Bose–Hubbard model on the lattice of corner-sharing octahedra at filling 1

Each site of the infinite lattice of corner-sharing octahedra (the anion sites of a cubic perovskite) holds any number of bosons, n = b†b. A site has 8 neighbours.
H = −Σ_⟨ij⟩ K_ij + Σ u_i, with K_ij = b_i†b_j + h.c. and u = 10n(n − 1).
Bound e, the lowest energy per site at mean density ⟨n⟩ = 1.

Bounds and percentage ranges are rounded outwards (lower ends down, upper ends up). Gaps and other percentages come from the printed numbers.

Anderson's bound writes H as a sum of overlapping cluster Hamiltonians h, each at least its lowest level. Single bonds need no chemical potential here. Each h conserves N = Σ n, so small N can be diagonalized (levels at or near the minimum are rounded down, to certified floors). For the tail of large N, h is bounded by a sum of one-site floors, since ±K_ij ≤ n_i + n_j.
A bond has h = −K₁₂ + (1/8)(u₁ + u₂). On |1, 1⟩, |2, 0⟩ (symmetrized) it is [0, −2; −2, 5/2]. For N = 0…2 the lowest levels are 0, −1, −1.1085. For whole n the floor is 1.25n² − 2.25n ≥ n − 2 on each end, so h ≥ N − 4, which is at least −1 from N = 3 on. So e ≥ 4 × (−1.1085) ≥ −4.434.

For the star of bonds around a site, let h be 0.56u − 3.15n at the centre, plus the mean of 0.44u − 1.44n − 4K over its 8 neighbours. For N = 0…12 the lowest levels are 0, −3.716, −4.656, −5.404, −6.011, −6.497, −6.872, −7.132, −7.271, −7.2725, −7.119, −6.81, −6.355, and none is below −5.765 from there to N = 18. For whole n the floor is 5.6n² − 12.75n ≥ n − 8.15 on the centre and 0.55n² − 1.23n ≥ n − 2.26 on each of 8 tips, so h ≥ N − 26.23, which is at least −7.23 from N = 19 on. The stars add up to H with u replaced by u − 4.59n, so e ≥ 4.59 − 7.2725 ≥ −2.683.

Trial states bound e from above. The best Gutzwiller product of one-site states that was found has probabilities P(0), P(1), … ≈ 0.169, 0.670, 0.154, 0.007, <0.001, … with |⟨b⟩| = 0.85. From its unrounded amplitudes, on-site energy 3.522 and hopping −5.776 give e ≤ −2.254. Products of clusters of 2 sites, holding 1/8 of the bonds, give −2.267. Those of 3 sites, holding 1/4 of the bonds, give −2.283. Those of 4 sites, holding 5/16 of the bonds, give −2.291.

In the table, a cluster's bonds first have equal weights within a class, each with its share of its ends. Then each u, n and bond gets its own weight. The chemical potential is optimized for every entry. Sectors up to the listed N are certified one by one, on symmetric states, which hold the lowest level by Perron–Frobenius. A star's rim is the bonds among its tips. Gaps from the reweighted bounds to −2.291 are relative to T = 5.78, the size of the hopping energy in the cluster product.
clusters | sites | N ≤ | states in the largest sector | e ≥ (equal) | e ≥ (reweighted) | gap | seconds
bonds | 2 | 24 | 13 | −4.434 | −4.434 | 37% | 0.1
triangles | 3 | 6 | 7 | −3.643 | −3.643 | 23% | 0.05
two triangles on one bond | 4 | 8 | 55 | −3.299 | −3.270 | 17% | 0.1
stars | 9 | 19 | 1665 | −2.697 | −2.683 | 6.8% | 1
stars with their rims | 9 | 19 | 34985 | −2.800 | −2.683 | 6.8% | 22

Once averaged over the lattice's symmetries, a state has the same ⟨n⟩, ⟨u⟩ and ⟨K⟩ throughout each class, and reweighting exploits that. The optimum of the equally weighted stars with their rims has these uncertified averages:
part | averages | its best share of the class's u or K
α: 1 site of degree 8 | ⟨n⟩ = 1.00, ⟨u⟩ = 3.32 | 0.56
β: 8 sites of degree 3 | ⟨n⟩ = 1.00, ⟨u⟩ = 3.04 | 0.44
8 bonds α–β | ⟨K⟩ = 1.44 | 0.99
8 bonds β–β | ⟨K⟩ = 1.51 | 0.01
After reweighting, ⟨u⟩ = 3.24 on sites and ⟨K⟩ = 1.48 on bonds. Leaving the weights of n, of u or of the bonds unoptimized gives −2.739, −2.788 or −2.796. With all weights free, also making equivalent sites agree on every P(n) up to n = 4 adds nothing visible. At the reweighted optimum (−2.683) the 9-site cluster has N = 9, and P(n) ≈ 0.157, 0.692, 0.146, 0.005, <0.001, … on a site of degree 8, against 0.167, 0.672, 0.154, 0.007, <0.001, … in the cluster product. Thus −2.683 ≤ e ≤ −2.291, and the Gutzwiller bound is too high by 0.64% to 7.5% of T.

With the hopping scaled by s, using reweighted stars:
s | e ≥ | Gutzwiller e ≤ | its largest |⟨b⟩|
1/4 | −0.069 | 0.000 | 0
1/2 | −0.417 | −0.067 | 0.47
3/4 | −1.330 | −0.934 | 0.76
5/4 | −4.245 | −3.779 | 0.89
3/2 | −5.920 | −5.419 | 0.92
2 | −9.460 | −8.901 | 0.95
As e is concave in s, the true hopping energy at s = 1 is at least (−9.46 + 2.291)/1 = −7.169 and at most (−2.291 + 1.33)/0.25 = −3.844.